Completing the square for a quadratic potential with a 1/r³ core in three dimensions

(a) A particle in three dimensions has H = −∇² + V with V = r²/2 + 1/r³ (ħ²/2m = 1). E₀ is its lowest energy. Bound E₀ from below by factorizing H, and from above by a trial state.
(b) As in (a), with V = 9r² + 1/r³.

Bounds are rounded outwards (lower ones down, upper ones up). Gaps, and the percentages by which bounds miss, come from the rounded numbers as printed.

(a) The ground state has no node, so work among radial states. Here ∇²ψ = ψ″ + 2ψ′/r, with weight r².

For real W(r), integrating ‖ψ′ + Wψ‖² by parts gives H = A†A + U, with A = d/dr + W and U = V + div W − W², where div W = W′ + 2W/r (it is enough to treat ψ that vanish near r = 0). As A†A ≥ 0, E₀ ≥ inf U, and a number lies under U if the difference can be written with no negative term.

With W = ar, U = (1/2 − a²)r² + 3a + 1/r³, and inf U is largest near a = 0.594. For W = r/2,
  div W = 3/2 and W² = r²/4
  U = r²/4 + 3/2 + 1/r³
  r³(U − 23/10) = r⁵/4 − 4r³/5 + 1 = r(r − 4/3)²(r²/4 + 2r/3 + 8/15) + (32/135)(r − 2)² + 7/135 ≥ 0
so E₀ ≥ 23/10 = 2.3.

With W = br + a/r, U = (1/2 − b²)r² + 3b − 2ab + (a − a²)/r² + 1/r³, and inf U is largest near a = −0.687 and b = 0.707. For W = 7r/10 − 7/(10r),
  div W = 21/10 − 7/(10r²) and W² = 49r²/100 − 49/50 + 49/(100r²)
  U = r²/100 + 77/25 − 119/(100r²) + 1/r³
  r³(U − 113/40) = r⁵/100 + 51r³/200 − 119r/100 + 1 = (r − 1)²(r³/100 + r²/50 + 57r/200 + 13/160) + (15/32)(r − 7/5)² ≥ 0
so E₀ ≥ 113/40 = 2.825.

Upper bound. The mean energy of any trial state is at least E₀. Take ψ = φ = r^(8/3) e^(−7r/3), so that ψ′/φ = 8/(3r) − 7/3. Averaging over the normalized φ², ⟨rⁿ⁺¹⟩/⟨rⁿ⟩ = (3n + 25)/14, so ⟨1/r³⟩ = 343/836, ⟨1/r²⟩ = 98/209, ⟨1/r⟩ = 7/11 and ⟨r²⟩ = 25/7. Then
  kinetic = ⟨49/9 − 112/(9r) + 64/(9r²)⟩ = 49/9 − 784/99 + 6272/1881 = 49/57
  potential = ⟨r²/2 + 1/r³⟩ = 25/14 + 343/836 = 12851/5852
and E₀ ≤ 49/57 + 12851/5852 = 53645/17556 < 3.056.

A more flexible state does better. Take ψ = (1 − r/5)φ with φ = r^(5/2) e^(−2r), so that ψ′/φ = 2r/5 − 27/10 + 5/(2r). Averaging over the normalized φ², ⟨rⁿ⁺¹⟩/⟨rⁿ⟩ = (n + 8)/4, so ⟨1/r³⟩ = 32/105, ⟨1/r²⟩ = 8/21, ⟨1/r⟩ = 4/7, ⟨r⟩ = 2, ⟨r²⟩ = 9/2, ⟨r³⟩ = 45/4 and ⟨r⁴⟩ = 495/16. Then
  norm = ⟨r²/25 − 2r/5 + 1⟩ = 9/50 − 4/5 + 1 = 19/50
  kinetic = ⟨4r²/25 − 54r/25 + 929/100 − 27/(2r) + 25/(4r²)⟩ = 18/25 − 108/25 + 929/100 − 54/7 + 50/21 = 107/300
  potential = ⟨r⁴/50 − r³/5 + r²/2 + 1/(25r) − 2/(5r²) + 1/r³⟩ = 99/160 − 9/4 + 9/4 + 4/175 − 16/105 + 32/105 = 13339/16800
and E₀ ≤ (107/300 + 13339/16800)/(19/50) = 19331/6384 < 3.029.

So 2.825 ≤ E₀ ≤ 3.029, a gap of 12% of the zero-point energy (1.72). Numerically (uncertified) E₀ ≈ 3.0152. On the same scale the lower bounds 2.300 and 2.825 miss it by 42% and 11%, and the upper bounds 3.056 and 3.029 by 2.4% and 0.80%. In the numerical state, and for the last W, ⟨A†A⟩ makes up 17% of E₀ − 113/40 and ⟨U − 113/40⟩ the other 83%.

(b) With W = ar, U = (9 − a²)r² + 3a + 1/r³, and inf U is largest near a = 2.23. For W = 2r,
  div W = 6 and W² = 4r²
  U = 5r² + 6 + 1/r³
  r³(U − 11) = 5r⁵ − 5r³ + 1 = (r − 4/5)²(5r³ + 8r² + 23r/5 + 6/25) + 2(r − 16/25)² + 17/625 ≥ 0
so E₀ ≥ 11.

With W = br + a/r, U = (9 − b²)r² + 3b − 2ab + (a − a²)/r² + 1/r³, and inf U is largest near a = −1.03 and b = 3.00. For W = 3r − 1/r,
  div W = 9 − 1/r² and W² = 9r² − 6 + 1/r²
  U = 15 − 2/r² + 1/r³
  r³(U − 373/27) = 32r³/27 − 2r + 1 = (r − 3/4)²(32r/27 + 16/9) ≥ 0
so E₀ ≥ 373/27 > 13.814.

With W = kr + b + a/r, U = (9 − k²)r² − 2bkr − 2ak − b² + 3k + (2b − 2ab)/r + (a − a²)/r² + 1/r³, and inf U is largest near a = −1.74, b = 1.18 and k = 2.49. For W = 37r/15 + 37/30 − 53/(30r),
  div W = 37/5 + 37/(15r) − 53/(30r²) and W² = 1369r²/225 + 1369r/225 − 259/36 − 1961/(450r) + 2809/(900r²)
  U = 656r²/225 − 1369r/225 + 2627/180 + 3071/(450r) − 4399/(900r²) + 1/r³
  r³(U − 43/3) = 656r⁵/225 − 1369r⁴/225 + 47r³/180 + 3071r²/450 − 4399r/900 + 1 = (r − 1/2)²[(r − 9/8)²(656r/225 + 538/225) + (r − 73/75)² + 1147/180000] + r/720 + 1/200 ≥ 0
so E₀ ≥ 43/3 > 14.333.

Upper bound. Take ψ = φ = r^(7/2) e^(−11r/2), so that ψ′/φ = 7/(2r) − 11/2. Averaging over the normalized φ², ⟨rⁿ⁺¹⟩/⟨rⁿ⟩ = (n + 10)/11, so ⟨1/r³⟩ = 1331/504, ⟨1/r²⟩ = 121/72, ⟨1/r⟩ = 11/9 and ⟨r²⟩ = 10/11. Then
  kinetic = ⟨121/4 − 77/(2r) + 49/(4r²)⟩ = 121/4 − 847/18 + 5929/288 = 121/32
  potential = ⟨9r² + 1/r³⟩ = 90/11 + 1331/504 = 60001/5544
and E₀ ≤ 121/32 + 60001/5544 < 14.604.

So 14.333 ≤ E₀ ≤ 14.604, a gap of 3.8% of the zero-point energy (7.18). Numerically (uncertified) E₀ ≈ 14.5084. On the same scale the lower bounds 11.000, 13.814 and 14.333 miss it by 49%, 9.7% and 2.4%, and the upper by 1.3%. In the numerical state, and for the last W, ⟨A†A⟩ makes up 9% of E₀ − 43/3 and ⟨U − 43/3⟩ the other 91%.